A wire network of nine cells at flux 1/12 per square

· 1 2 ·
3 4 5 5
3 6 7 ·
8 9 · ·

Equal digits mark the unit squares of one cell, and thin wires follow the cells' outlines. With f = 1/12 flux quanta per square, bound the lowest eigenvalue λ of (−i d/ds − a)², where a is the vector potential along a wire and junctions are Kirchhoff. In a superconductor, λ sets the Little–Parks shift of Tc.

Bounds are rounded outwards (lower ones down, upper ones up). Percentages come from the printed bounds.

From the picture's lower left corner, the junctions are at A(2, 4), B(1, 3), C(2, 3), D(3, 3), E(1, 2), F(2, 2), G(3, 2), H(0, 1), I(1, 1), J(2, 1), K(1, 0). A ring of length P whose flux is δ from an integer costs at least (2πδ/P)². Share out each wire's kinetic energy among rings:

cells enclosed | wires | P | flux | level | share | share×level ≥
2 | AC AD CD | 4 | 1/12 | π²/576 | 1/4 | 0.0042
2, 4, 5 | AC AD BC BE DG EF FG | 10 | 1/3 | π²/225 | 1/4 | 0.0109
1, 2, 4, 5 | AB AD BE DG EF FG | 10 | 5/12 | π²/144 | 1/4 | 0.0171
3, 4, 6, 9 | BC BH CF FJ HI IK JK | 10 | 5/12 | π²/144 | 1/4 | 0.0171
4, 5, 6, 7 | BC BE CD DG EI GJ IJ | 10 | 5/12 | π²/144 | 1/4 | 0.0171
6, 7, 8, 9 | EF EI FG GJ HI HK JK | 10 | 1/3 | π²/225 | 1/2 | 0.0219
1, 2, 3, 4, 6 | AB AD BH CD CF FJ HI IJ | 12 | 1/2 | π²/144 | 1/4 | 0.0171
1, 3, 4, 6, 8 | AB AC BH CF FJ HK IJ IK | 12 | 1/2 | π²/144 | 1/2 | 0.0342
4, 5, 6, 7, 9 | BC BE CD DG EI GJ IK JK | 12 | 1/2 | π²/144 | 1/4 | 0.0171

No wire's shares may exceed 1 in all, and each wire collects share×level from every ring through it. The phase θ is for later.

wire | cells beside it | ℓ | θ = 2πf∫x dy | share used | cost per probability
AB | 1 | 2 | −π/6 | 1 | 0.0171 + 0.0171 + 0.0342 = 0.0684
AC | 1, 2 | 1 | −π/3 | 1 | 0.0042 + 0.0109 + 0.0342 = 0.0493
AD | 2 | 2 | −π/2 | 1 | 0.0042 + 0.0109 + 0.0171 + 0.0171 = 0.0493
BC | 1, 4 | 1 | 0 | 1 | 0.0109 + 0.0171 + 0.0171 + 0.0171 = 0.0622
BE | 3, 4 | 1 | −π/6 | 1 | 0.0109 + 0.0171 + 0.0171 + 0.0171 = 0.0622
BH | 3 | 3 | 0 | 1 | 0.0171 + 0.0171 + 0.0342 = 0.0684
CD | 2, 5 | 1 | 0 | 1 | 0.0042 + 0.0171 + 0.0171 + 0.0171 = 0.0555
CF | 4, 5 | 1 | −π/3 | 1 | 0.0171 + 0.0171 + 0.0342 = 0.0684
DG | 5 | 3 | −2π/3 | 1 | 0.0109 + 0.0171 + 0.0171 + 0.0171 = 0.0622
EF | 4, 6 | 1 | 0 | 1 | 0.0109 + 0.0171 + 0.0219 = 0.0499
EI | 3, 6 | 1 | −π/6 | 1 | 0.0171 + 0.0219 + 0.0171 = 0.0561
FG | 5, 7 | 1 | 0 | 1 | 0.0109 + 0.0171 + 0.0219 = 0.0499
FJ | 6, 7 | 1 | −π/3 | 1 | 0.0171 + 0.0171 + 0.0342 = 0.0684
GJ | 7 | 2 | −π/2 | 1 | 0.0171 + 0.0219 + 0.0171 = 0.0561
HI | 3, 8 | 1 | 0 | 1 | 0.0171 + 0.0219 + 0.0171 = 0.0561
HK | 8 | 2 | 0 | 1 | 0.0219 + 0.0342 = 0.0561
IJ | 6, 9 | 1 | 0 | 1 | 0.0171 + 0.0171 + 0.0342 = 0.0684
IK | 8, 9 | 1 | −π/6 | 1 | 0.0171 + 0.0342 + 0.0171 = 0.0684
JK | 9 | 2 | −π/3 | 1 | 0.0171 + 0.0219 + 0.0171 = 0.0561

The cheapest wire bounds the whole, so λ ≥ 0.0493, set by AC and AD. From above, London's trial state has constant modulus. If its phase winds (0, 0, 0, 0, 0, 0, 0, 0, 0) times around the cells, its loop currents 2πj obey Kirchhoff's equations, with lengths as resistances and winding − flux as the source:

4j₁ − j₂ − j₄ = −1/12
−j₁ + 4j₂ − j₅ = −1/12
6j₃ − j₄ − j₆ − j₈ = −1/6
−j₁ − j₃ + 4j₄ − j₅ − j₆ = −1/12
−j₂ − j₄ + 6j₅ − j₇ = −1/6
−j₃ − j₄ + 4j₆ − j₇ − j₉ = −1/12
−j₅ − j₆ + 4j₇ = −1/12
−j₃ + 4j₈ − j₉ = −1/12
−j₆ − j₈ + 4j₉ = −1/12

Thus j ≈ (−0.055276, −0.049746, −0.065558, −0.088025, −0.060376, −0.087557, −0.057817, −0.051097, −0.055497), and Σj×(right side) ≈ 0.058074. Times 4π², over the total length 28, this gives λ ≤ 0.08189. The windings (0, 0, 1, 0, 0, 0, 0, 0, 0) give the next-lowest value, 0.1871.

Solving on each wire gives an exact count. The levels below k² number Σ⌊kℓ/π⌋ plus the negative pivots of the Hermitian matrix with diagonal Σ cot kℓ and off-diagonals −Σexp(iθ)/sin kℓ.

Here every kℓ is below π, so only the pivots count.

k | pivots, A to K | count
0.2811 | 6.64, 8.87, 9.60, 3.07, 8.21, 8.83, 3.57, 5.39, 8.73, 3.34, 0.0049 | 0
0.2812 | 6.64, 8.87, 9.59, 3.07, 8.20, 8.82, 3.57, 5.39, 8.72, 3.34, −0.00042 | 1

The count gives 0.079017 ≤ λ ≤ 0.079074. The rings reach 62% of that upper bound, and London's exceeds it by 3.6%.

The three methods at this and other fields:

flux f | rings' bound, best shares | λ | London's bound | windings
1/16 | 0.0300 | 0.0452 to 0.0453 | 0.0461 | (0, 0, 0, 0, 0, 0, 0, 0, 0)
1/12 | 0.0529 | 0.079017 to 0.079074 | 0.0819 | (0, 0, 0, 0, 0, 0, 0, 0, 0)
1/8 | 0.0832 | 0.158 to 0.159 | 0.185 | (0, 0, 0, 0, 0, 0, 0, 0, 0)
3/16 | 0.110 | 0.220 to 0.221 | 0.244 | (0, 0, 1, 0, 1, 0, 0, 0, 0)
1/4 | 0.147 | 0.254 to 0.255 | 0.300 | (0, 0, 1, 0, 1, 0, 0, 0, 0)
3/8 | 0.0986 | 0.282 to 0.283 | 0.426 | (1, 0, 1, 0, 1, 1, 0, 0, 0)
1/2 | 0.154 | 0.306 to 0.307 | 0.471 | (0, 1, 1, 1, 1, 0, 1, 0, 1)